Closed-form bounds for a C₂₄H₁₆ hydrocarbon with five hexagons in the Hubbard model

The molecule is C₂₄H₁₆, with the SMILES C=C1C=CC2=C3C(=CC4=CC=CC(C5=CC=CC=C5)=C42)C=CC=C13. Its 24 carbons, numbered in that order, have one π orbital each, and the 28 bonds are 1–2–…–19, 21–22–23–24, 2–24, 5–20, 6–24, 7–21, 9–20, 13–20 and 14–19. The Hamiltonian is H = −t Σ hᵢⱼ + U Σ nᵢ↑nᵢ↓, where hᵢⱼ = Σσ (c†ᵢσ cⱼσ + h.c.) hops along a bond. Here t = 1 and U = 2.4, so energies are in units of t.

We bracket E₀, the lowest energy of this finite lattice model with 24 π electrons, from the bond graph and its spectrum. Working figures are rounded, while bounds come from interval arithmetic.

Bounds are rounded outwards (lower ones down, upper ones up), and working figures to the nearest. Gaps and percentages come from the printed bounds, and a percentage after “at least” is rounded down.

The graph is bipartite, with the 12 atoms 1, 3, 5, 7, 9, 11, 13, 15, 17, 19, 22 and 24 on one sublattice and 12 on the other, so by Lieb's theorem the ground state has spin 0. Its adjacency matrix A has no zero eigenvalues, and the eigenvalues are ±x, where y = x² solves y¹² − 28y¹¹ + 337y¹⁰ − … + 64 = 0. So x = 2.5657, 2.2577, 1.9926, 1.7997, 1.5512, 1.4142, 1.0946, 1 (three times), 0.6702 and 0.2393. Dropping the repulsion gives E₀ ≥ −2Σx ≥ −33.171.

At half filling the repulsion equals 1.2Σ(nᵢ − 1)². Give each atom all of its repulsion and half of each hop. Its d neighbours act as one orbital with hopping √d/2, so that star's lowest energy is 0.6 − √(0.36 + d). With one of degree 1, 14 of degree 2 and nine of degree 3, E₀ ≥ −0.5662 − 14×0.9363 − 9×1.2331 = −24.7723.

Langer and Mattis's bound splits H − 14.4 by spin, into two copies of Tσ + 0.6Σsᵢ(nᵢσ − ½), where Tσ is one spin's hopping and sᵢ = 2nᵢ,−σ − 1 = ±1 is conserved. With s the diagonal matrix of those signs, each is at least −½tr√(A² + 0.36 − 0.6(As + sA)). Changing sign on one sublattice reverses only the last term, so by concavity it can be dropped:
E₀ ≥ 14.4 − tr√(A² + 0.36) ≈ 14.4 − 2(2.6349 + 2.3361 + 2.0810 + 1.8971 + 1.6632 + 1.5362 + 1.2483 + 3×1.1662 + 0.8995 + 0.6460) = −22.4818, and the certified bound is E₀ ≥ −22.482.

Counting closed walks avoids the eigenvalues. From tr A² = 56, Jensen's inequality gives E₀ ≥ 14.4 − 24√(7/3 + 0.36) ≥ −24.988. The graph has 28 bonds, 41 two-bond paths, 61 three-bond paths, nine three-armed stars and five 6-cycles, so tr A⁴ = 2×28 + 4×41 = 220 and tr A⁶ = 2×28 + 12×41 + 6×61 + 12×9 + 12×5 = 1082. The Gauss rule with these moments of y = x² has nodes at the roots of 134y² − 853y + 762, 1.0748 and 5.2909, with weights 16.8358 and 7.1642. It can only overestimate √(y + 0.36), whose fourth derivative is negative, so E₀ ≥ −22.797, which recovers 87% of the 2.506 that Jensen lost.

For upper bounds, let the two spins fill the negative levels of −A with opposite staggered potentials ±Δ. At Δ = 0.4, with ω = √(x² + Δ²), each eigenvalue ±x contributes −x²/ω to the hopping energy and Δ/ω to the total staggered moment.

x | eigenvalues | ω | x²/ω | Δ/ω
2.5657 | 2 | 2.5967 | 2.5351 | 0.1540
2.2577 | 2 | 2.2929 | 2.2230 | 0.1745
1.9926 | 2 | 2.0324 | 1.9536 | 0.1968
1.7997 | 2 | 1.8436 | 1.7568 | 0.2170
1.5512 | 2 | 1.6019 | 1.5021 | 0.2497
1.4142 | 2 | 1.4697 | 1.3608 | 0.2722
1.0946 | 2 | 1.1654 | 1.0281 | 0.3432
1.0000 | 6 | 1.0770 | 0.9285 | 0.3714
0.6702 | 2 | 0.7805 | 0.5755 | 0.5125
0.2393 | 2 | 0.4661 | 0.1229 | 0.8582

The hopping energy is −31.6868, and the moment per atom is m = 0.34103. Each atom's double occupancy is (1 − mᵢ²)/4, and uneven moments only lower the total, so this spin-density wave's repulsion is at most 14.4(1 − m²) ≈ 12.7253, and E₀ ≤ −18.961. A self-consistent unrestricted determinant reaches −19.062, with |n↑ − n↓| = 0.73 (1), 0.50 (8), 0.43 (3), 0.42 (21), 0.41 (23), 0.40 (4), 0.39 (10), 0.36 (12), 0.34 (2, 22), 0.33 (11), 0.30 (5, 13), 0.29 (20, 24), 0.28 (15, 19), 0.27 (7, 17), 0.26 (6, 9), 0.25 (16, 18) and 0.22 (14) on the atoms in brackets.

The free determinant Φ can also be mixed with Σ(nᵢ↑ − ½)(nᵢ↓ − ½)Φ. Φ's bond orders pᵢⱼ = (sign A)ᵢⱼ run from 0.383 on 13–14 to 0.786 on 3–4. Before rounding, they have Σp⁴ = 4.1471 over all pairs and Σp³ = 6.3031 over bonds. By Wick's theorem the new state has norm² v = (24 + 2×4.1471)/16 = 2.0184, and lies (33.1704 + 2×6.3031)/(4v) = 5.6699 above Φ. This two-state mixture has about −18.7704 + 2.83495 − √(2.83495² + 5.76v), and gives E₀ ≤ −20.369.

With the two-state mixture, −22.482 ≤ E₀ ≤ −20.369, a gap of 10% of that state's binding energy from separate atoms. A matrix-product state of bond dimension 200 reaches −21.062, so at least 32% of that gap is on the upper side. The ground state is also a trial state at any other U′, with energy E₀ + (U′ − 2.4)D, where D = Σ⟨nᵢ↑nᵢ↓⟩. Langer and Mattis's bound is −27.917 at U′ = 1 and −16.026 at U′ = 5, so (−16.026 + 21.062)/2.6 ≤ D ≤ (−21.062 + 27.917)/1.4. The mean double occupancy D/24 therefore lies between 0.080 and 0.205.